Three-index conditions on a few orbitals: triplet m-benzyne (C₆H₄), (8e, 8o)

The model geometry, chosen for the triplet, is planar C2v, with these bond lengths in Å: C1–C2, C2–C3 1.38; C1–C6, C3–C4 1.38; C4–C5, C5–C6 1.40; C2–H1 1.09; C4–H2, C6–H4 1.09; C5–H3 1.09. Angles: C3–C4–C5 117°, C6–C5–C4 121°, H2–C4–C5 121°. H is the Coulomb Hamiltonian of 8 electrons in the 8 natural orbitals of a ³B₂ CASSCF/def2-SVP solution, with 16 inner orbitals (10 a₁, 6 b₂) kept full. This finite model is defined by its integrals in double precision, and its lower bounds say nothing about the continuum.

Orbitals (C2v labels; main atomic weights):
1 (b₁): π(C–C); C4/C6 2p 35%, C1/C3 2p 31%, C5 2p 19%
2 (b₁): π(C–C); C2 2p 37%, C5 2p 30%, C1/C3 2p 18%
3 (a₂): π(C3–C4, C1–C6); C4/C6 2p 51%, C1/C3 2p 48%
4 (a₁): nonbonding; C1/C3 2p 72%, C1/C3 2s 22%
5 (b₂): nonbonding; C1/C3 2p 84%, C1/C3 2s 11%
6 (a₂): π*(C3–C4, C1–C6); C1/C3 2p 51%, C4/C6 2p 48%
7 (b₁): π*(C–C); C2 2p 34%, C5 2p 32%, C1/C3 2p 19%
8 (b₁): π*(C–C); C4/C6 2p 36%, C1/C3 2p 31%, C5 2p 18%

The determinant Φ with occupations |22211000⟩ and unpaired spins up lies at −229.2226 hartree. E is H's lowest triplet eigenvalue, in millihartree (mEh) from there, and −E will be called the correlation energy. On which orbitals must T1 and T2′ be imposed to mend the DQG lower bound?

Energy bounds are rounded outwards (lower ones down, upper ones up). The gaps and percentages that follow come from the printed numbers.

⟨H⟩ is linear in the one- and two-electron density matrices (the moments), so its minimum under conditions that every state obeys is a lower bound, here certified in interval arithmetic. The minimizing moments are called the optimum. With annihilators a, occupations n = a†a and their total N, ⟨B†B⟩ ≥ 0 for any linear combination B of monomials aa (D), a†a† (Q) or a†a (G). For aaa (T1) or a†aa (T2), the three-electron terms cancel in ⟨B†B + BB†⟩ ≥ 0. T2′ is ⟨B†B + CC†⟩ ≥ 0, where C is of type a†aa and B adds single annihilators to it. With S_z = S = 1, the sum rules are ⟨X(N↑ − 5)⟩ = ⟨X(N↓ − 3)⟩ = ⟨XS₊⟩ = 0 for X = 1 or a†a.

Full CI (604 ³B₂ functions) gives a state Ψ with the leading weights |22211000⟩ 0.860, |21111110⟩ 0.031, |22011200⟩ 0.022, |20211020⟩ 0.021, |22111100⟩ 0.014, |12111101⟩ 0.013 and occupations 1.957, 1.894, 1.883, 1.001, 0.999, 0.117, 0.108, 0.041. Ψ proves E ≤ −80.190 and is numerically exact, so a lower bound's gap to that is its own slack. DQG gives E ≥ −94.43 in 1.4 s, a gap of 14.24 mEh, or 18% of the correlation energy.

Restricted to k orbitals, T1 and T2′ are matrices with one row for each operator, or C(2k,3) + 2k C(2k,2) + 2k rows. The DQG optimum, with (uncertified) occupations 1.946, 1.877, 1.867, 1.013, 0.990, 0.131, 0.124, 0.052, violates them by over 10⁻⁵ on 4 of the 28 pairs, 34 of the 56 triples and 70 of the 70 quadruples of orbitals. An eigenvalue is the least value of a condition's mean square over B with coefficients of norm 1. Each line below adds the conditions on one of the most violated sets to DQG, or on all sets of a size at once, as separate matrices.
orbitals | rows | lowest eigenvalue | E ≥ | DQG gap closed
{1,8} | 32 | −0.0062 | −94.33 | 0.7%
{4,5} | 32 | −0.0010 | −94.41 | 0.1%
{2,6,8} | 116 | −0.013 | −94.16 | 1.9%
{1,3,7} | 116 | −0.013 | −94.18 | 1.8%
{1,2,6} | 116 | −0.012 | −94.17 | 1.8%
{1,2,7,8} | 288 | −0.016 | −92.34 | 15%
{1,2,6,8} | 288 | −0.014 | −93.92 | 3.6%
{1,3,6,8} | 288 | −0.014 | −93.19 | 8.7%
{2,3,6,8} | 288 | −0.013 | −93.96 | 3.3%
all pairs | 896 | – | −94.32 | 0.8%
all triples | 6496 | – | −93.59 | 5.9%

Now grow the best of those quadruples, 1, 2 [π(C–C)] and 7, 8 [π*(C–C)], by adding each time the orbital that exposes the lowest eigenvalue. The DQG optimum violates T1 on the set. Take B₁ = a₈↑a₇↓a₇↑ and B₂ = a₈↑a₂↓a₂↑ (braces are anticommutators).
rounded mean of | Ψ | DQG
{B₁†, B₁} = n₇↑n₇↓n₈↑ + (1−n₇↑)(1−n₇↓)(1−n₈↑) = 1 − n₇↑ − n₇↓ − n₈↑ + n₇↑n₇↓ + n₇↑n₈↑ + n₇↓n₈↑ | 0.908 | 0.917
{B₂†, B₂} = n₂↑n₂↓n₈↑ + (1−n₂↑)(1−n₂↓)(1−n₈↑) | 0.036 | 0.020
{B₁†, B₂} = [n₈↑ + (1−n₈↑)]a†₇↑a†₇↓a₂↓a₂↑ = a†₇↑a†₇↓a₂↓a₂↑ | −0.148 | −0.147
In the last column the cross term's size exceeds the Cauchy–Schwarz limit √(0.917×0.020) = 0.135. For B = B₁ + 6B₂, ⟨B†B + BB†⟩ = 0.917 + 36×0.020 − 12×0.147 = −0.127, against 0.428 in Ψ.
The DQG optimum violates T2′ on the set. Take B₁ = a†₈↓a₈↑a₂↑ and B₂ = a†₁↓a₂↑a₁↑.
rounded mean of | Ψ | DQG
{B₁†, B₁} = n₂↑n₈↑(1−n₈↓) + (1−n₂↑)(1−n₈↑)n₈↓ = n₈↓ + n₂↑n₈↑ − n₂↑n₈↓ − n₈↑n₈↓ | 0.014 | 0.003
{B₂†, B₂} = n₁↑(1−n₁↓)n₂↑ + (1−n₁↑)n₁↓(1−n₂↑) | 0.010 | 0.000
{B₁†, B₂} = −[n₂↑ + (1−n₂↑)]a†₁↓a†₈↑a₈↓a₁↑ = −a†₁↓a†₈↑a₈↓a₁↑ | −0.004 | −0.006
In the last column B₂ has a mean square of about zero, which by Cauchy–Schwarz leaves no room for such a cross term. For B = B₁ + B₂, ⟨B†B + BB†⟩ = 0.003 + 0.000 − 2×0.006 = −0.009, against 0.016 in Ψ. With 288 rows on {1,2,7,8} (1.3 s), E ≥ −92.34: 15% of the DQG gap is closed.

Adding orbital 3, 4, 5 or 6 would expose an eigenvalue of −0.010, −0.0062, −0.0051 or −0.010, so 3 [π(C3–C4, C1–C6)] is next. The previous optimum violates T1 on the enlarged set. Take B₁ = a₈↑a₇↑a₃↓, B₂ = a₇↑a₃↓a₂↑, B₃ = a₇↓a₃↑a₂↑ and B₄ = a₇↑a₃↑a₂↓, with {B₁†, B₃} = 0.
rounded mean of | Ψ | optimum
{B₁†, B₁} = n₃↓n₇↑n₈↑ + (1−n₃↓)(1−n₇↑)(1−n₈↑) = 1 − n₃↓ − n₇↑ − n₈↑ + n₃↓n₇↑ + n₃↓n₈↑ + n₇↑n₈↑ | 0.0543 | 0.0499
{B₂†, B₂} = n₂↑n₃↓n₇↑ + (1−n₂↑)(1−n₃↓)(1−n₇↑) | 0.0272 | 0.0268
{B₃†, B₃} = n₂↑n₃↑n₇↓ + (1−n₂↑)(1−n₃↑)(1−n₇↓) | 0.0185 | 0.0241
{B₄†, B₄} = n₂↓n₃↑n₇↑ + (1−n₂↓)(1−n₃↑)(1−n₇↑) | 0.0082 | 0.0037
{B₁†, B₂} = [n₃↓n₇↑ − (1−n₃↓)(1−n₇↑)]a†₈↑a₂↑ = −(1 − n₃↓ − n₇↑)a†₈↑a₂↑ | −0.0037 | −0.0123
{B₁†, B₄} = −[n₇↑ + (1−n₇↑)]a†₃↓a†₈↑a₃↑a₂↓ = −a†₃↓a†₈↑a₃↑a₂↓ | 0.0021 | 0.0093
{B₂†, B₃} = [n₂↑ + (1−n₂↑)]a†₃↓a†₇↑a₇↓a₃↑ = a†₃↓a†₇↑a₇↓a₃↑ | −0.0151 | −0.0161
{B₂†, B₄} = [n₇↑ + (1−n₇↑)]a†₂↑a†₃↓a₃↑a₂↓ = a†₂↑a†₃↓a₃↑a₂↓ | −0.0039 | 0.0007
{B₃†, B₄} = [n₃↑ + (1−n₃↑)]a†₂↑a†₇↓a₇↑a₂↓ = a†₂↑a†₇↓a₇↑a₂↓ | 0.0061 | 0.0064
For B = B₁ + B₂ + B₃ − 3B₄, the last column gives ⟨B†B + BB†⟩ = 0.0499 + 0.0268 + 0.0241 + 9×0.0037 − 2×0.0123 − 6×0.0093 − 2×0.0161 − 6×0.0007 − 6×0.0064 = −0.0211, against 0.1104 in Ψ.
The previous optimum violates T2′ on the enlarged set. Take B₁ = a†₁↑a₇↓a₃↓ and B₂ = a†₃↑a₇↓a₁↓.
rounded mean of | Ψ | optimum
{B₁†, B₁} = (1−n₁↑)n₃↓n₇↓ + n₁↑(1−n₃↓)(1−n₇↓) = n₁↑ − n₁↑n₃↓ − n₁↑n₇↓ + n₃↓n₇↓ | 0.041 | 0.044
{B₂†, B₂} = n₁↓(1−n₃↑)n₇↓ + (1−n₁↓)n₃↑(1−n₇↓) | 0.011 | 0.000
{B₁†, B₂} = −[n₇↓ + (1−n₇↓)]a†₃↑a†₃↓a₁↓a₁↑ = −a†₃↑a†₃↓a₁↓a₁↑ | −0.009 | −0.013
In the last column B₂ has a mean square of about zero, which by Cauchy–Schwarz leaves no room for such a cross term. For B = B₁ + 3B₂, ⟨B†B + BB†⟩ = 0.044 + 9×0.000 − 6×0.013 = −0.034, against 0.086 in Ψ. With 580 rows on {1,2,3,7,8} (1.9 s), E ≥ −90.62: 27% of the DQG gap is closed.

Adding orbital 4, 5 or 6 would expose an eigenvalue of −0.0039, −0.0047 or −0.019, so 6 [π*(C3–C4, C1–C6)] is next. The previous optimum violates T1 on the enlarged set. Take B₁ = a₃↑a₁↓a₁↑ and B₂ = a₆↓a₆↑a₃↑.
rounded mean of | Ψ | optimum
{B₁†, B₁} = n₁↑n₁↓n₃↑ + (1−n₁↑)(1−n₁↓)(1−n₃↑) = 1 − n₁↑ − n₁↓ − n₃↑ + n₁↑n₁↓ + n₁↑n₃↑ + n₁↓n₃↑ | 0.919 | 0.923
{B₂†, B₂} = n₃↑n₆↑n₆↓ + (1−n₃↑)(1−n₆↑)(1−n₆↓) | 0.005 | −0.001
{B₁†, B₂} = [n₃↑ + (1−n₃↑)]a†₁↑a†₁↓a₆↓a₆↑ = a†₁↑a†₁↓a₆↓a₆↑ | −0.039 | −0.054
The last column's −0.001 for B₂ is already impossible, and the cross term makes it worse. For B = B₁ + 11B₂, ⟨B†B + BB†⟩ = 0.923 − 121×0.001 − 22×0.054 = −0.386, against 0.666 in Ψ.
The previous optimum violates T2′ on the enlarged set. Take B₁ = a†₇↓a₆↓a₂↓ and B₂ = a†₆↑a₇↑a₂↓.
rounded mean of | Ψ | optimum
{B₁†, B₁} = n₂↓n₆↓(1−n₇↓) + (1−n₂↓)(1−n₆↓)n₇↓ = n₇↓ + n₂↓n₆↓ − n₂↓n₇↓ − n₆↓n₇↓ | 0.0607 | 0.0528
{B₂†, B₂} = n₂↓(1−n₆↑)n₇↑ + (1−n₂↓)n₆↑(1−n₇↑) | 0.0117 | 0.0005
{B₁†, B₂} = [n₂↓ + (1−n₂↓)]a†₆↑a†₆↓a₇↓a₇↑ = a†₆↑a†₆↓a₇↓a₇↑ | 0.0112 | 0.0129
In the last column the cross term's size exceeds the Cauchy–Schwarz limit √(0.0528×0.0005) = 0.0051. For B = B₁ − 3B₂, ⟨B†B + BB†⟩ = 0.0528 + 9×0.0005 − 6×0.0129 = −0.0201, against 0.0988 in Ψ. With 1,024 rows on {1,2,3,6,7,8} (3.8 s), E ≥ −82.93: 81% of the DQG gap is closed.

Adding orbital 4 or 5 would expose an eigenvalue of −0.0030 or −0.0027, so 4 [nonbonding] is next. With 1,652 rows on {1,2,3,4,6,7,8} (5.3 s), E ≥ −82.59: 83% of the DQG gap is closed.

Orbital 5 [nonbonding] comes last. With 2,496 rows on {1,2,3,4,5,6,7,8} (12 s), E ≥ −80.890: 95% of the DQG gap is closed, and 0.700 mEh (0.87% of the correlation energy) is left.

So 6 of the 8 orbitals, with 41% of the rows, bring 85% of what all 8 gain.